The transverse-field Ising model on a 10-site fragment of the simple cubic lattice, at Γ = 2

With Pauli matrices on 10 sites, H = C − Γ Σ Xᵢ and C = Σ J ZᵢZⱼ over 12 bonds:
J = 1 on 1–2, 1–6, 2–3, 2–4, 2–7, 3–8, 4–9, 5–7, 5–10, 6–7, 7–8, 7–9
Bound the lowest energy E₀.

Bounds are rounded outwards (lower ones down, upper ones up), and the values g(b) are rounded down before they are summed. Errors come from the printed bounds.

C is least, −12, in 2 configurations, such as {2,5,6,8,9} down. So −12 − 10×2 = −32 ≤ E₀ ≤ −20, the energy with every X = 1. Give each site half of its bonds' energy, of size at most ½Σ|J|. Xᵢ anticommutes with that, so E₀ ≥ −√(2² + 0.5²) − 7×√(2² + 1²) − √(2² + 2²) − √(2² + 2.5²) ≥ −23.745.

No off-diagonal element is positive, so E₀ ≥ min Hψ/ψ over configurations, for any ψ > 0 (Barta). Take ψ = r^(C/2) with r = 0.796. If flipping site i raises C by 2bᵢ, then Hψ/ψ = Σ g(bᵢ) with g(b) = −b/2 − 2×0.796ᵇ, which is at least −3.14 at b = 5, −2.803 at 4, −2.509 at 3, −2.268 at 2, −2.092 at 1, −2 at 0, −2.013 at −1, −2.157 at −2, −2.466 at −3, −2.982 at −4, −3.759 at −5. The worst configuration at each value of C:
C | configurations | down spins of the worst | Hψ/ψ
−12 | 2 | {2,5,6,8,9} | g(5) + g(4) + 7g(2) + g(1) ≥ −23.911
−10 | 4 | {1,3,4,7} | g(5) + g(4) + 6g(2) + g(0) + g(−1) ≥ −23.564
−8 | 20 | {2,6,8,9} | g(4) + g(3) + 6g(2) + g(−1) + g(−2) ≥ −23.09
−6 | 36 | {1,3,7} | g(5) + 5g(2) + 2g(0) + g(−1) + g(−2) ≥ −22.65
−4 | 126 | {5,6,8,9} | g(3) + 4g(2) + g(1) + 3g(0) + g(−4) ≥ −22.655
−2 | 216 | {2,5…9} | 4g(2) + g(1) + 4g(0) + g(−5) ≥ −22.923
0 | 216 | {1,3,4} | 4g(2) + 3g(0) + g(−1) + g(−2) + g(−5) ≥ −23.001
2 | 216 | {1,2,5…9} | 2g(2) + g(1) + 4g(0) + 2g(−2) + g(−5) ≥ −22.701
4 | 126 | {1,3} | 2g(2) + 3g(0) + g(−1) + 3g(−2) + g(−5) ≥ −22.779
6 | 36 | {1,2,3,5…9} | g(2) + g(1) + 2g(0) + 5g(−2) + g(−5) ≥ −22.904
8 | 20 | {1} | g(2) + g(0) + g(−1) + 6g(−2) + g(−5) ≥ −22.982
10 | 4 | {1…9} | g(1) + g(0) + 6g(−2) + g(−4) + g(−5) ≥ −23.775
12 | 2 | {} | g(−1) + 7g(−2) + g(−4) + g(−5) ≥ −23.853
So Barta's bound is E₀ ≥ −23.911.

The eigenvector certifies −21.74063 ≤ E₀ ≤ −21.74062. It has mean X ≈ 0.88, and weight ≈ 0.061 on the 2 minima of C. Optimized Barta and Rayleigh bounds, with sizes counted after symmetry, and errors from that upper end relative to the 1.74062 that it gains below −20:
  log ψ ∝ C (1 parameter): −23.893 (124%) and −21.636 (6.0%)
  a weight per bond (6 parameters): −23.566 (105%) and −21.642 (5.7%)
  + ZᵢZⱼ at distance 2 (13 parameters): −22.281 (31%) and −21.728 (0.73%)
  + all ZᵢZⱼ (18 parameters): −22.027 (16%) and −21.7364 (0.24%)
  + any function of each bᵢ (23 parameters): −21.881 (8.1%) and −21.7391 (0.087%)
Minimizing ⟨H⟩ subject only to ⟨O†O⟩ ≥ 0 needs no enumeration. It gives −21.917 (10%; 60 moments) with O spanned by 1 and single Paulis, −21.917 (10%; 101 moments) with bond ZZ too and −21.7494 (0.50%; 442 moments, 0.2 s) with all bond strings.

The two simple lower bounds at other fields, each retuned:
Γ | anticommutation ≥ | r | Barta ≥ | E₀ ≤
0.25 | −12.31 | 0.49 | −12.57 | −12.15
1 | −15.95 | 0.68 | −16.28 | −14.49
3 | −32.69 | 0.8525 | −32.76 | −31.06
10 | −100.87 | 0.9514 | −100.88 | −100.30